Barta's bound for the XXZ model on a 15-site fragment of the triangular lattice

For 15 spins 1/2, H = Σ (−SᵢˣSⱼˣ − SᵢʸSⱼʸ + SᵢᶻSⱼᶻ) over 26 bonds: 1–2, 1–4, 1–5, 2–3, 2–5, 2–6, 3–6, 3–7, 4–5, 5–6, 5–8, 6–7, 6–8, 8–10, 8–11, 9–10, 9–13, 10–11, 10–13, 10–14, 11–12, 11–14, 11–15, 12–15, 13–14, 14–15. Bound the lowest energy E with total Sᶻ = 1/2, and the step from E to the lowest energy with Sᶻ = 3/2.

Bounds are rounded outwards (lower ones down, upper ones up) unless marked “about”. Errors and the step's range come from the printed bounds.

Every exchange element is −1/2, though the graph has odd loops, so E ≥ min Hψ/ψ for any ψ > 0 on the 6435 configurations with 7 spins down. If a counts antiparallel bonds, ψ = 1 has Hψ/ψ = 6.5 − a. As a is at most 20 and averages 26×2×7×8/(15×14) = 208/15, −13.5 ≤ E ≤ −7.366.

Take ψ = tᵃ with t = 1.23. Exchanging an antiparallel bond's spins adds −½t^(the change in a) to the diagonal energy. The worst configuration at each a:
a | configurations | down spins of the worst | Hψ/ψ
20 | 1 | {2,4,7,8,9,12,14} | −3.5 − ½(8t⁻¹ + 12t⁻³) ≥ −9.977
19 | 24 | {1,3,5,8,9,12,14} | −3 − ½(1 + 12t⁻¹ + t⁻² + 5t⁻³) ≥ −10.052
18 | 154 | {1,3,5,8,12,13,14} | −2.5 − ½(t + 2 + 13t⁻¹ + t⁻² + t⁻³) ≥ −9.999
17 | 500 | {1,3,5,6,12,13,14} | −2 − ½(t² + 6t + 6t⁻¹ + 4t⁻³) ≥ −9.961
16 | 963 | {2,4,7,8,10,11,14} | −1.5 − ½(2t³ + 2t² + 4t + 4t⁻¹ + 4t⁻³) ≥ −10.035
15 | 1168 | {1,2,3,10,11,12,13} | −1 − ½(2t³ + 2t² + 5t + 1 + 5t⁻¹) ≥ −9.982
14 | 1050 | {1,2,3,9,10,11,12} | −0.5 − ½(2t³ + 2t² + 8t + 2) ≥ −9.794
13 | 912 | {2,5,6,8,9,12,13} | −½(4t³ + 2t² + 6t + 1) ≥ −9.425
12 | 695 | {2,5,6,8,10,11,14} | 0.5 − ½(4t³ + 4t² + 4t) ≥ −8.708
11 | 444 | {4…10} | 1 − ½(t⁵ + 3t³ + 3t² + 3t + 1) ≥ −7.814
10 | 284 | {2,5,6,8,9,10,13} | 1.5 − ½(t⁵ + t⁴ + 4t³ + 2t² + 2t) ≥ −7.517
9 | 112 | {1,2,4,5,9,12,13} | 2 − ½(t⁵ + t⁴ + 5t³ + t² + t) ≥ −6.576
8 | 72 | {1,4,5,8,9,10,13} | 2.5 − ½(2t⁴ + 6t³) ≥ −5.372
7 | 36 | {1,2,4,5,6,8,9} | 3 − ½(t⁵ + 3t³ + t² + 2t) ≥ −3.186
6 | 10 | {1…6,9} | 3.5 − ½(t⁵ + 2t³ + 3t) ≥ −1.614
5 | 4 | {1,2,4…8} | 4 − ½(2t⁵ + t² + t + t⁻¹) ≥ −0.594
4 | 4 | {1…6,8} | 4.5 − ½(2t⁵ + t³ + t) ≥ 0.139
2 | 2 | {1…7} | 5.5 − ½(2t⁵) ≥ 2.684
So E ≥ −10.052. Raising t worsens the row a = 16, and lowering it a = 19. Numerically, those values of a hold 24% and 5.7% of the true state's weight.

For comparison, H is half the sum of the stars of 2, 3, 4 and 5 bonds around every site, with the minima −(2 + 2)/4, −(3 + 2)/4, −(4 + 2)/4 and −(5 + 2)/4, so E ≥ ½(−4×1 − 4×1.25 − 3×1.5 − 4×1.75) = −10.25.

The eigenvector certifies −9.10400 ≤ E ≤ −9.10399. Barta's and Rayleigh's bounds, each optimized, with parameters counted after symmetry and errors relative to that upper end:
  tᵃ (1 parameter): −10.042 (10%) and −8.819 (3.1%)
  a factor per bond and site (11 parameters, 0.1 s): −9.663 (6.1%) and −8.941 (1.8%)
  + pairs at distance 2 (18 parameters, 0.2 s): −9.414 (3.4%) and −9.057 (0.52%)
  + all pairs (25 parameters, 0.3 s): −9.322 (2.4%) and −9.0999 (0.045%)
Rayleigh's best t is about 1.405, and at its unrounded value Barta's bound is about −12.2.

With 6 spins down, such functions give [−8.768, −8.5838]. So by them alone the step lies between −8.768 + 9.0999 = 0.3319 and −8.5838 + 9.322 = 0.7382. That sector's eigenvector certifies [−8.58806, −8.58805], and the two eigenvectors narrow the difference to [0.51593, 0.51595].